Casimir bounds for Cu₁₂ as a hexagonal antiprism

All 12 sites are Cu²⁺ (s = 1/2). H = Σ J Sᵢ·Sⱼ over 24 bonds (model values, cm⁻¹):
J = 60 on 1–7, 1–8, 2–8, 2–9, 3–9, 3–10, 4–10, 4–11, 5–11, 5–12, 6–7, 6–12
J = 40 on 1–2, 1–6, 2–3, 3–4, 4–5, 5–6, 7–8, 7–12, 8–9, 9–10, 10–11, 11–12
Bound E₀, the lowest of its 4096 energies, by splitting H into solvable pieces.

Bounds are rounded outwards (lower ones down, upper ones up). Gaps, the slack and its shares come from the printed numbers.

If H is a sum of pieces, E₀ is at least the sum of their lowest eigenvalues. S(A) sums the spins on the sites A, so S(A)² = Σ s(s+1) + 2Σ Sᵢ·Sⱼ. Two such spins of sizes a and b, coupled to c (written a ⊗ b → c), have S(A)·S(B) = [c(c+1) − a(a+1) − b(b+1)]/2. Images are under the 24 symmetries generated by (2 6)(3 5)(7 8)(9 12)(10 11), (1 2 3 4 5 6)(7 8 9 10 11 12) and (1 7 6 12 5 11 4 10 3 9 2 8).

Minimizing each bond, E₀ ≥ −12×40×(1/2)×(1/2 + 1) − 12×60×(1/2)×(1/2 + 1) = −900. That would need S₁·S(2,6,7,8) = −4×0.75 = −3, below its minimum −1.5.

A star is a site with some of its neighbours. A linear program shares the couplings among stars:
  10 S₁·S(2,6,7,8) ≥ −10×(1/2)×(2 + 1) = −15 [12 images]
  10 S₁·S(2,7,8) ≥ −10×(1/2)×(3/2 + 1) = −12.5 [24 images]
Pairs in several pieces get their full J: 4×10 = 40 on 1–2; 6×10 = 60 on 1–7 (and pairs equivalent by symmetry). So E₀ ≥ −12×15 − 24×12.5 = −480. No weights do better: ⟨Sᵢ·Sⱼ⟩ = −0.25 on 1–2, 1–6, 2–3, 3–4, 4–5, 5–6, 7–8, 7–12, 8–9, 9–10, 10–11, 11–12; −0.5 on 1–7, 1–8, 2–8, 2–9, 3–9, 3–10, 4–10, 4–11, 5–11, 5–12, 6–7, 6–12 obeys all such inequalities at this energy. But it makes S(1,2,8)² = 2.25 + 2×(−0.25 − 2×0.5) = −0.25, below its minimum 0.75.

Adding triangles:
  5 S₁·S(2,6) ≥ −5×(1/2)×(1 + 1) = −5 [12 images]
  15 S(1,2,8)² ≥ 15×(1/2)×(3/2) = 11.25 [12 images]
Pairs in several pieces get their full J: 30 + 2×5 = 40 on 1–2; 2×30 = 60 on 1–7 (and pairs equivalent by symmetry). Subtract the squares' s(s+1) terms, 540×0.75 = 405. So E₀ ≥ −12×5 + 12×11.25 − 405 = −330. Bicliques such as S(1,7)·S(6,8) gain nothing.

S(A)², S(B)² and S(A)·S(B) commute, so mixed pieces are solvable too, bonded or not:
  −(20/107) S₁·S(3,4,5,7,12) + (10/321) S(3,4,5,7,12)² is least at 1/2 ⊗ 3/2 → 2: −(20/107)×(3/4) + (10/321)×(15/4) = −5/214 [24 images]
  −(40/107) S(1,7)·S(2,5,9,12) + (10/107) S(1,7)² + (10/107) S(2,5,9,12)² is least at 1 ⊗ 2 → 3: −(40/107)×2 + (10/107)×2 + (10/107)×6 = 0 [12 images]
  (3680/321) S₁·S(2,6,7,8) + (460/321) S(2,6,7,8)² is least at 1/2 ⊗ 2 → 3/2: (3680/321)×(−3/2) + (460/321)×6 = −920/107 [12 images]
  −(40/107) S(1,7)·S(2,3,9) + (10/107) S(1,7)² + (410/107) S(2,3,9)² is least at 1 ⊗ 1/2 → 3/2: −(40/107)×(1/2) + (10/107)×2 + (410/107)×(3/4) = 615/214 [24 images]
  −(280/107) S₁·S₉ ≥ −(280/107)×(1/2)×(1/2) = −70/107 [12 images]
Pairs in several pieces get their full J: 2×3680/321 + 2×820/107 + 920/321 + 6×20/321 − 4×40/107 = 40 on 1–2; 920/321 + 2×20/321 − 4×20/107 − 6×40/107 = 0 on 1–3; 4×20/107 − 4×20/107 = 0 on 1–4; 2×3680/321 + 4×820/107 + 2×920/321 + 5×20/107 + 2×20/321 − 2×20/107 = 60 on 1–7; 2×920/321 + 4×20/321 − 2×20/107 − 8×40/107 − 280/107 = 0 on 1–9; 2×20/107 + 6×20/321 − 2×40/107 = 0 on 1–10 (and pairs equivalent by symmetry). Subtract the squares' s(s+1) terms, (38480/107)×(3/4) = 28860/107. So E₀ ≥ −24×5/214 − 12×920/107 + 24×615/214 − 12×70/107 − 28860/107 = −33420/107.

Any state's mean energy bounds E₀ from above. A collinear state with 2, 4, 6, 7, 9, 11 down frustrates 1–8, 2–9, 3–10, 4–11, 5–12, 6–7 and gives −6×15 − 12×10 + 6×15 = −120. In a coupled state Sᵢ acts as gᵢS(A) (projection theorem), with g = 1 at first. Joining A to B adds the energy K times the product S(A)·S(B), where K = Σ J gᵢgⱼ over the bonds between them:
  S₂ with S₈, 1/2 ⊗ 1/2 → 0: product (0 − 0.75 − 0.75)/2 = −0.75, K = 60, energy −45.
  S₁ with S₇, 1/2 ⊗ 1/2 → 0: product (0 − 0.75 − 0.75)/2 = −0.75, K = 60, energy −45.
  S₃ with S₉, 1/2 ⊗ 1/2 → 0: product (0 − 0.75 − 0.75)/2 = −0.75, K = 60, energy −45.
  S₆ with S₁₂, 1/2 ⊗ 1/2 → 0: product (0 − 0.75 − 0.75)/2 = −0.75, K = 60, energy −45.
  S₅ with S₁₁, 1/2 ⊗ 1/2 → 0: product (0 − 0.75 − 0.75)/2 = −0.75, K = 60, energy −45.
  S₄ with S₁₀, 1/2 ⊗ 1/2 → 0: product (0 − 0.75 − 0.75)/2 = −0.75, K = 60, energy −45.
So E₀ ≤ −6×45 = −270, with S = 0.

method | certified E₀ | relative gap to −283.41
24 bonds | ≥ −900.00 | 218%
+ 132 stars | ≥ −480.00 | 69%
+ 12 triangles | ≥ −330.00 | 16%
+ 12 bicliques | ≥ −330.00 | 16%
84 pieces as above | ≥ −312.34 | 10%
SDP, ⟨O†O⟩ ≥ 0 for O linear in the spins (6 moments, <0.1 s) | ≥ −450.01 | 59%
SDP, O quadratic (90 moments, 0.1 s) | ≥ −288.84 | 1.9%
collinear | ≤ −120.00 | 58%
coupled | ≤ −270.00 | 4.7%
diagonalization (blocks ≤ 297, <0.1 s) | −283.42 to −283.41 | 0

Uncertified ⟨Sᵢ·Sⱼ⟩, averaged over images, in the ground state (coupled state in brackets): −0.204 (0.000) on 1–2, −0.258 (−0.375) on 1–7. The last split's slack, −283.41 + 312.34 = 28.93, divides among its pieces by how far their means in that state (from unrounded correlations) exceed their minima:
piece | mean | minimum | share with images
(3680/321) S₁·S(2,6,7,8) + (460/321) S(2,6,7,8)² | −7.73 | −920/107 | 36%
−(40/107) S(1,7)·S(2,3,9) + (10/107) S(1,7)² + (410/107) S(2,3,9)² | 3.213 | 615/214 | 28%
−(280/107) S₁·S₉ | −0.30 | −70/107 | 15%
−(40/107) S(1,7)·S(2,5,9,12) + (10/107) S(1,7)² + (10/107) S(2,5,9,12)² | 0.27 | 0 | 11%
−(20/107) S₁·S(3,4,5,7,12) + (10/321) S(3,4,5,7,12)² | 0.097 | −5/214 | 10%

Diagonalization finds S = 0 for the ground state. It puts other total spins, led by 1, above −249.24, so at least 34.17 cm⁻¹ higher.